First stop band for sound in a laminate of two layers

Longitudinal waves cross an infinite laminate of period 1, obeying −(p u′)′ = λ w u with λ = (2πν)². Its layers have thicknesses d = 0.4 and 0.6, moduli p = 10 and 4, and densities w = 2 and 3. Bound the frequencies ν₁ and ν₂ at the edges of the first gap.

Bounds are rounded outwards (lower ones down, upper ones up). Percentages come from the printed numbers, and those after “at least” are rounded down.

The edges are the two lowest antiperiodic eigenvalues λⱼ = 1/xⱼ, and by Hadamard's theorem the period's transfer matrix has (2 + tr T)/4 = Π(1 − λxⱼ). A layer with r = d/p, m = wd and φ² = λrm multiplies (u, pu′) by [[cos φ, r sin φ/φ], [−λm sin φ/φ, cos φ]]. The running product T is a power series with exact rational coefficients, shown here cut short and rounded:

through layer | r | m | T₁₁ | T₁₂ | T₂₁ | T₂₂
1 | 0.04 | 0.8 | 1 − 0.016λ + 4.2667×10⁻⁵λ² | 0.04 − 0.00021333λ | −0.8λ + 0.0042667λ² | 1 − 0.016λ + 4.2667×10⁻⁵λ²
2 | 0.15 | 1.8 | 1 − 0.271λ + 0.011280λ² | 0.19 − 0.014763λ | −2.6λ + 0.22207λ² | 1 − 0.223λ + 0.0088642λ²

The full, unrounded product has
(2 + tr T)/4 ≈ 1 − 0.1235 λ + 0.0050360833 λ² − 8.1961106×10⁻⁵ λ³ + 7.1420912×10⁻⁷ λ⁴ − 3.8719850×10⁻⁹ λ⁵ + …

The xⱼ are the Green's operator's eigenvalues, all positive, and Newton's identities give its traces sₙ = Σ xⱼⁿ:
s₁ = Σr Σm/4 = 0.19×2.6/4 = 0.1235
s₂ ≈ 0.1235 s₁ − 0.0050360833 × 2 ≈ 0.0051800834
s₃ ≈ 0.1235 s₂ − 0.0050360833 s₁ + 8.1961106×10⁻⁵ × 3 ≈ 0.00026366733
s₄ ≈ 0.1235 s₃ − 0.0050360833 s₂ + 8.1961106×10⁻⁵ s₁ − 7.1420912×10⁻⁷ × 4 ≈ 1.3740944×10⁻⁵
s₅ ≈ 0.1235 s₄ − 0.0050360833 s₃ + 8.1961106×10⁻⁵ s₂ − 7.1420912×10⁻⁷ s₁ + 3.8719850×10⁻⁹ × 5 ≈ 7.2487641×10⁻⁷

Since x₁ ≤ s₁, ν₁ ≥ 0.452 (Lyapunov, Krein). The ratio sₙ/sₙ₋₁ bounds x₁ from below, being a weighted mean of the xⱼ. Likewise the roots of (s₃ − xs₂)(s₅ − xs₄) = (s₄ − xs₃)² are Ritz values, and bound x₁ and x₂ from below. From these s₂ to s₅, x² − 0.07950581x + 0.001394213 ≈ 0, so x₁ ≥ 0.053394 and x₂ ≥ 0.0261. Each leaves less of s₅ for the other: x₁⁵ + x₂⁵ ≤ s₅, with x₂ ≤ x₁, gives x₁ ≤ 0.058965 and x₂ ≤ 0.0493. The exact traces confirm all four. Without rounding, in terms of ν = 1/(2π√x), and ending at other traces, against a true gap of about 0.08360 (uncertified, from the roots of 2 + tr T):

last trace | ν₁ | ν₂ | share of the gap proved
1 | ≥ 0.452 | ≥ 0.640 | none
2 | [0.593, 0.778] | ≥ 0.705 | none
3 | [0.628, 0.706] | ≥ 0.705 | none
4 | [0.645, 0.697] | [0.711, 2.139] | 16.7%
5 | [0.655, 0.689] | [0.716, 0.985] | 32.3%
6 | [0.6678, 0.6772] | [0.737, 0.782] | 71.5%
7 | [0.6717, 0.6729] | [0.7524, 0.7589] | 95.1%
8 | [0.67217, 0.67229] | [0.75537, 0.75619] | 99.4%
9 | [0.672214, 0.672226] | [0.75576, 0.75587] | 99.9%

Nine traces take 6 ms and forbid 0.672226 < ν < 0.75576, a band 12% as wide as its central frequency. By their upper bounds, the two edges supply at least 45% and 35% of s₁, and 66% and 33% of s₃. The travel time is Σ√(rm) ≈ 0.1789 + 0.5196, so Bragg's condition gives ν ≈ 0.716, inside the gap.